Band bottom of a tetragonal array of antidots with space group P4₁2₁2

A particle in the infinite continuum has H = −∇²/(4π²) + V. The cell is spanned by perpendicular vectors of lengths 1, 1 and 1.25. With centres in fractional coordinates, V = 5 in cubes of side 0.36 (parallel to the axes) centred at (0.15, 3/4, 1/2), (1/4, 0.35, 1/4), (1/4, 0.85, 0), (0.35, 1/4, 3/4), (0.65, 3/4, 1/4), (3/4, 0.15, 1/2), (3/4, 0.65, 3/4) and (0.85, 1/4, 0); and V = 0 elsewhere. Bound its least energy E₀.

Bounds are rounded outwards (lower ones down, upper ones up), and each term in a sum's upper bound is rounded up. Percentage widths come from the printed numbers.

The cubes fill f = 8×0.36³/1.25 ≈ 0.298598 of the cell. So ⟨V⟩ ≈ 1.49299, its variance is σ² ≈ 5.236, and 0 ≤ E₀ ≤ 1.493. Wave vectors are listed in the reciprocal basis, so exp(2πi G·r) is periodic for integers G = (h, j, l), and |G|² = h² + j² + 0.64l². The ground state is periodic, and every wave but the constant has kinetic energy t = |G|² ≥ 0.64. Temple's bound fails, since 0.64 doesn't exceed ⟨V⟩. Capping all those t at 0.64 lowers H to 0.64 + V minus 0.64 times the projector on the constant. So E is a lower bound if 0.64 + V − E is positive, with harmonic mean at least 0.64. At E = 0.174 that mean is 1/(0.298598/5.466 + 0.701402/0.466) ≈ 0.6411.

The Fourier coefficients are V(G) = V f F S, where F is the product of sin x/x at x = π × side × each Cartesian component of G, and S is the mean of exp(−2πi G·r) over the centres. Let w sum |V(G)|² over a set of equivalent G, so that by Parseval the w total σ². Among the first shells, it vanishes for (0, 0, 1), (1, 0, 0), (1, 1, 0) and (0, 0, 2). Off the constant, H ≥ t, so by the Schur complement any E below 0.64 with Σ w/(t − E) ≤ ⟨V⟩ − E is a lower bound. Try E = 0.165, with F and w calculated from unrounded values:

G | count | t | F | S | w | w/(t − 0.165) ≤
(1, 0, 1) | 8 | 1.64 | 0.695 | −0.048 − 0.048i | 0.0393 | 0.0267
(1, 1, 1) | 8 | 2.64 | 0.556 | −0.294i | 0.4766 | 0.1926
(1, 0, 2) | 8 | 3.56 | 0.430 | 0.294 | 0.2842 | 0.0838
(2, 0, 0) | 4 | 4 | 0.341 | −0.655 | 0.4432 | 0.1156

The remaining 3.9927, or 76% of σ², has t ≥ 4.56 and adds at most 0.9085. The total, 1.3272, is under ⟨V⟩ − E ≥ 1.3279, so E₀ ≥ 0.165, which is worse than 0.174.

Now keep all waves below t = Λ, and write [g] for a function's matrix in them. Schur's bound subtracts ([V²] − [V]²)/(Λ − E) from [V]. Capping the kinetic energy at Λ replaces [V] by [1/(Λ + V − E)]⁻¹ − Λ + E, since a positive g is at least [1/g]⁻¹. Either way, E is a lower bound if t plus that matrix has no eigenvalue below E.

waves | Λ | Ritz (upper) | Schur | capped | width/(⟨V⟩ − E₀) | time
1 | 0.640 | 1.50 | −1.27 | 0.17 | 229% | 4 ms
19 | 2.56 | 1.46 | −0.32 | 0.54 | 159% | 7 ms
41 | 4.56 | 1.14 | 0.43 | 0.73 | 71% | 12 ms
139 | 9.64 | 0.97 | 0.76 | 0.82 | 26% | 60 ms
399 | 18.2 | 0.919 | 0.866 | 0.873 | 7.9% | 0.6 s
1011 | 33.4 | 0.913 | 0.889 | 0.891 | 3.8% | 9.3 s

So 0.891 ≤ E₀ ≤ 0.913. The table's percentages take ⟨V⟩ − E₀ as 0.57999. From 139 waves on, the width falls about as Λ^−1.5. The Ritz state has kinetic energy 0.36, and 11% of its weight in the cubes, which fill 30%.

Second-order perturbation theory has Σw/t ≈ 0.0240 + 0.1805 + 0.0798 + 0.1108, plus at most 0.8756. Its energy, in [0.222, 1.098], isn't placed on either side of E₀ by these bounds.

At other strengths:

V scaled by | ⟨V⟩ | capped, one wave | E₀ from 399 waves
−1 | −1.493 | −4.570 | [−2.616, −2.532]
0.25 | 0.373 | 0.136 | [0.3204, 0.3248]
1 | 1.493 | 0.174 | [0.873, 0.919]
4 | 5.972 | 0.186 | [1.50, 1.76]